Two-electron density-matrix bounds for ScS⁺, (8e, 10o)

The bond length is set to 2.09 Å. H is the Coulomb Hamiltonian of 8 electrons in the 10 natural orbitals of a ¹A₁ CASSCF/def2-SVP solution, with 14 inner orbitals (8 a₁, 3 b₁, 3 b₂) kept full. This finite model is defined by its integrals in double precision, and its lower bounds say nothing about the continuum.

Orbitals (C2v labels; main atomic weights; outer means beyond the valence shells):
1 (a₁): S 3sσ
2 (a₁): σ; S 3p 75%, Sc 3d 20%
3 (b₁), 4 (b₂): π; S 3p 75%, Sc 3d 24%
5 (b₁), 6 (b₂): π*; Sc 3d 66%, S 3p 25%
7 (a₁): σ*; Sc 3d 56%, S 3p 24%, non-valence 11%
8 (a₁), 9 (a₂): outer S dδ
10 (a₁): outer S dσ

The determinant Φ with occupations |2222000000⟩ lies at −1156.8303 hartree. E is H's lowest singlet eigenvalue, in millihartree (mEh) from there, and −E will be called the correlation energy. How closely does each positivity condition bound E, and what does it forbid?

Energy bounds are rounded outwards (lower ones down, upper ones up). The gaps and percentages that follow come from the printed numbers, and are rounded down where marked ≥.

⟨H⟩ is linear in the one- and two-electron density matrices (the moments), so its minimum under conditions that every state obeys is a lower bound, here certified in interval arithmetic. The minimizing moments are called the optimum. With annihilators a, occupations n = a†a and their total N, ⟨B†B⟩ ≥ 0 for any linear combination B of monomials aa (D), a†a† (Q) or a†a (G). For aaa (T1) or a†aa (T2), the three-electron terms cancel in ⟨B†B + BB†⟩ ≥ 0. The moments are spin-invariant, and obey the sum rules ⟨X(N − 8)⟩ = ⟨XS_z⟩ = 0 for X = 1 or a†a. So the 8 electrons form 10 singlet and 18 triplet pairs, and the 12 holes 21 and 45. The 755 distinct moments fill blocks of these sizes.
operators | A₁ | A₂ | B₁ | B₂
D, Q, spin 0 | 22 | 9 | 12 | 12
D, Q, spin 1 | 12 | 9 | 12 | 12
G, spin 0 | 34 | 18 | 24 | 24
G, spin 1 | 34 | 18 | 24 | 24
T1, spin 1/2 | 93 | 73 | 82 | 82
T1, spin 3/2 | 24 | 32 | 32 | 32
T2, spin 1/2 | 284 | 220 | 248 | 248
T2, spin 3/2 | 117 | 105 | 114 | 114

H couples Φ by V = 158 mEh to a function with occupations |2211110000⟩ that lies Δ = 773 above it, so those two alone reach about Δ/2 − √(V² + Δ²/4) = −31. Full CI (3,588 ¹A₁ functions) gives a state Ψ with the leading weights |2222000000⟩ 0.886, |2211110000⟩ 0.017, |2112101000⟩ 0.016, |2121011000⟩ 0.016, |2220020000⟩ 0.011, |2202200000⟩ 0.011 and occupations 1.986, 1.930, 1.921, 1.921, 0.073, 0.073, 0.065, 0.011, 0.011, 0.009. Ψ proves E ≤ −144.590 and is numerically exact, so a lower bound's gap to that is its own slack. Among cheaper upper bounds, CISD (97 functions) gives −125.4, CISDT (473 functions) gives −136.5 and CISDTQ (1,435 functions) gives −142.5.

In the ladder, Pauli caps each spin orbital at one electron. An eigenvalue is the least value of a condition's mean square over B with coefficients of norm 1, and the last column has those below −10⁻⁵ of the next two conditions, at each optimum.
conditions | E ≥ | gap | gap over −E | seconds | eigenvalues
D | −3087 | 2942.41 | 2035% | 0.4 | Q −2.7, G −10
D+Pauli | −2028 | 1883.41 | 1303% | 0.3 | Q −1.0, G −3.3
DQ | −907 | 762.41 | 527% | 0.4 | G −1.6, T1 −0.38
DG | −181.0 | 36.41 | 25% | 0.5 | Q −0.055, T1 −0.056
DQG | −176.2 | 31.61 | 22% | 0.4 | T1 −0.0091, T2 −0.014
DQG+T1 | −163.90 | 19.31 | 13% | 1.0 | T2 −0.0055
DQG+T2 | −146.380 | 1.790 | 1.2% | 7.2 | –
DQG+T1+T2 | −146.380 | 1.790 | 1.2% | 9.4 | –

D alone lets orbital 1 [S 3sσ] hold 3.67 electrons, and Pauli closes 36% of the D gap.

The D+Pauli optimum violates Q, for example on orbitals 1 [S 3sσ] and 2 [σ]. For B = a†₁↑a†₂↓, B†B = (1−n₁↑)(1−n₂↓) = 1 − n₁↑ − n₂↓ + n₁↑n₂↓ has the mean 0.001 in Ψ, but −0.462 in that optimum. In all, Q closes 60% of the D+Pauli gap. Imposing this inequality alone gives E ≥ −2019, or 0.8% of the gain from Q. All of Q on these 2 orbitals gives E ≥ −1947, or 7.2% of that gain.

The DQ optimum violates G, for example on orbitals 3, 4 [π] and 5, 6 [π*]. Take B₁ = a†₅↓a₃↓, B₂ = a†₃↑a₅↑ and B₃ = a†₄↓a₆↓.
rounded mean of | Ψ | DQ
B₁†B₁ = n₃↓(1−n₅↓) = n₃↓ − n₃↓n₅↓ | 0.957 | 0.740
B₂†B₂ = (1−n₃↑)n₅↑ = n₅↑ − n₃↑n₅↑ | 0.033 | 0.217
B₃†B₃ = (1−n₄↓)n₆↓ = n₆↓ − n₄↓n₆↓ | 0.033 | 0.217
B₁†B₂ = a†₃↓a₅↓a†₃↑a₅↑ = a†₃↑a†₃↓a₅↓a₅↑ | −0.107 | −0.326
B₁†B₃ = a†₃↓a₅↓a†₄↓a₆↓ = a†₃↓a†₄↓a₆↓a₅↓ | −0.054 | −0.387
B₂†B₃ = a†₅↑a₃↑a†₄↓a₆↓ = −a†₄↓a†₅↑a₆↓a₃↑ | 0.021 | −0.037
For B = B₁ + B₂ + B₃, the last column gives ⟨B†B⟩ = 0.740 + 0.217 + 0.217 − 2×0.326 − 2×0.387 − 2×0.037 = −0.326, against 0.743 in Ψ. In all, G closes 96% of the DQ gap. Imposing this 3×3 block alone gives E ≥ −904, or 0.4% of the gain from G. All of G on these 4 orbitals gives E ≥ −804, or 14% of that gain.

The DG optimum violates Q, for example on orbitals 3, 4 [π] and 5 [π*]. Take B₁ = a†₅↑a†₅↓, B₂ = a†₃↑a†₃↓ and B₃ = a†₄↑a†₄↓.
rounded mean of | Ψ | DG
B₁†B₁ = (1−n₅↑)(1−n₅↓) = 1 − n₅↑ − n₅↓ + n₅↑n₅↓ | 0.943 | 0.928
B₂†B₂ = (1−n₃↑)(1−n₃↓) = 1 − n₃↑ − n₃↓ + n₃↑n₃↓ | 0.017 | 0.014
B₃†B₃ = (1−n₄↑)(1−n₄↓) = 1 − n₄↑ − n₄↓ + n₄↑n₄↓ | 0.017 | 0.014
B₁†B₂ = a₅↓a₅↑a†₃↑a†₃↓ = a†₃↑a†₃↓a₅↓a₅↑ | −0.107 | −0.126
B₁†B₃ = a₅↓a₅↑a†₄↑a†₄↓ = a†₄↑a†₄↓a₅↓a₅↑ | −0.012 | −0.021
B₂†B₃ = a₃↓a₃↑a†₄↑a†₄↓ = a†₄↑a†₄↓a₃↓a₃↑ | 0.004 | −0.016
For B = B₁ + 4B₂ + 3B₃, the last column gives ⟨B†B⟩ = 0.928 + 16×0.014 + 9×0.014 − 8×0.126 − 6×0.021 − 24×0.016 = −0.240, against 0.536 in Ψ. In all, Q closes 13% of the DG gap. Imposing this 3×3 block alone gives E ≥ −180.7, or 6.3% of the gain from Q. All of Q on these 3 orbitals gives E ≥ −180.7, or 6.3% of that gain.

The DQG optimum violates T1, for example on orbitals 3, 4 [π], 5, 6 [π*] and 9 [outer S dδ]. Take B₁ = a₉↑a₆↑a₅↑ and B₂ = a₉↑a₄↑a₃↑ (braces are anticommutators).
rounded mean of | Ψ | DQG
{B₁†, B₁} = n₅↑n₆↑n₉↑ + (1−n₅↑)(1−n₆↑)(1−n₉↑) = 1 − n₅↑ − n₆↑ − n₉↑ + n₅↑n₆↑ + n₅↑n₉↑ + n₆↑n₉↑ | 0.9275 | 0.9111
{B₂†, B₂} = n₃↑n₄↑n₉↑ + (1−n₃↑)(1−n₄↑)(1−n₉↑) | 0.0059 | 0.0014
{B₁†, B₂} = [n₉↑ + (1−n₉↑)]a†₅↑a†₆↑a₄↑a₃↑ = a†₅↑a†₆↑a₄↑a₃↑ | −0.0543 | −0.0509
In the last column the cross term's size exceeds the Cauchy–Schwarz limit √(0.9111×0.0014) = 0.0357. For B = B₁ + 13B₂, ⟨B†B + BB†⟩ = 0.9111 + 169×0.0014 − 26×0.0509 = −0.1757, against 0.5128 in Ψ. In all, T1 closes 39% of the DQG gap. Imposing this 2×2 block alone gains next to nothing. All of T1 on these 5 orbitals gains next to nothing.

The DQG optimum violates T2, for example on orbitals 1 [S 3sσ], 3, 4 [π] and 5, 6 [π*]. Take B₁ = a†₁↓a₆↑a₅↑ and B₂ = a†₁↓a₄↑a₃↑.
rounded mean of | Ψ | DQG
{B₁†, B₁} = (1−n₁↓)n₅↑n₆↑ + n₁↓(1−n₅↑)(1−n₆↑) = n₁↓ − n₁↓n₅↑ − n₁↓n₆↑ + n₅↑n₆↑ | 0.927 | 0.912
{B₂†, B₂} = (1−n₁↓)n₃↑n₄↑ + n₁↓(1−n₃↑)(1−n₄↑) | 0.010 | −0.001
{B₁†, B₂} = [(1−n₁↓) + n₁↓]a†₅↑a†₆↑a₄↑a₃↑ = a†₅↑a†₆↑a₄↑a₃↑ | −0.054 | −0.051
The last column's −0.001 for B₂ is already impossible, and the cross term makes it worse. For B = B₁ + 11B₂, ⟨B†B + BB†⟩ = 0.912 − 121×0.001 − 22×0.051 = −0.331, against 0.949 in Ψ. In all, T2 closes 94% of the DQG gap. Imposing this 2×2 block alone gains next to nothing. All of T2 on these 5 orbitals gives E ≥ −175.5, or 2.3% of the gain from T2.

The DQG+T1 optimum violates T2, for example on orbitals 1 [S 3sσ], 2 [σ] and 10 [outer S dσ]. Take B₁ = a†₁↓a₂↑a₁↑ and B₂ = a†₁₀↓a₁₀↑a₂↑.
rounded mean of | Ψ | DQG+T1
{B₁†, B₁} = n₁↑(1−n₁↓)n₂↑ + (1−n₁↑)n₁↓(1−n₂↑) = n₁↓ − n₁↑n₁↓ + n₁↑n₂↑ − n₁↓n₂↑ | 0.0042 | 0.0027
{B₂†, B₂} = n₂↑n₁₀↑(1−n₁₀↓) + (1−n₂↑)(1−n₁₀↑)n₁₀↓ | 0.0017 | −0.0001
{B₁†, B₂} = −[n₂↑ + (1−n₂↑)]a†₁↑a†₁₀↓a₁₀↑a₁↓ = −a†₁↑a†₁₀↓a₁₀↑a₁↓ | −0.0005 | −0.0011
The last column's −0.0001 for B₂ is already impossible, and the cross term makes it worse. For B = B₁ + 2B₂, ⟨B†B + BB†⟩ = 0.0027 − 4×0.0001 − 4×0.0011 = −0.0021, against 0.0090 in Ψ. In all, T2 closes 91% of the DQG+T1 gap. Imposing this 2×2 block alone gives E ≥ −163.84, or 0.3% of the gain from T2. All of T2 on these 3 orbitals gives E ≥ −163.70, or 1.1% of that gain.

The optima's moments, here and above, are uncertified. In this selection, n with no arrow counts both spins, and S is an orbital's spin.
rounded mean of | Ψ | DQG+T1+T2 | DQG+T1 | DQG | DQ
n₁ | 1.986 | 1.985 | 1.980 | 1.977 | 1.864
n₂ | 1.930 | 1.927 | 1.911 | 1.909 | 1.420
n₃, n₄ | 1.921 | 1.918 | 1.904 | 1.901 | 1.523
n₅, n₆ | 0.073 | 0.076 | 0.093 | 0.091 | 0.477
n₇ | 0.065 | 0.067 | 0.075 | 0.078 | 0.491
n₈, n₉ | 0.011 | 0.012 | 0.014 | 0.018 | 0.071
n₁₀ | 0.009 | 0.010 | 0.011 | 0.016 | 0.082
a†₅↑a†₅↓a₃↓a₃↑ | −0.107 | −0.109 | −0.118 | −0.125 | −0.326
a†₇↑a†₇↓a₂↓a₂↑ | −0.095 | −0.096 | −0.100 | −0.103 | −0.364
a†₁₀↑a†₁₀↓a₂↓a₂↑ | −0.036 | −0.037 | −0.048 | −0.055 | −0.057
S₂·S₇ | −0.027 | −0.027 | −0.030 | −0.029 | −0.056
S₃·S₅ | −0.026 | −0.025 | −0.027 | −0.026 | −0.016

So −146.380 ≤ E ≤ −144.590. CISD provably holds at least 125.4/176.2 ≥ 71.1% of the correlation energy by DQG, and 125.4/146.380 ≥ 85.6% by DQG+T1+T2.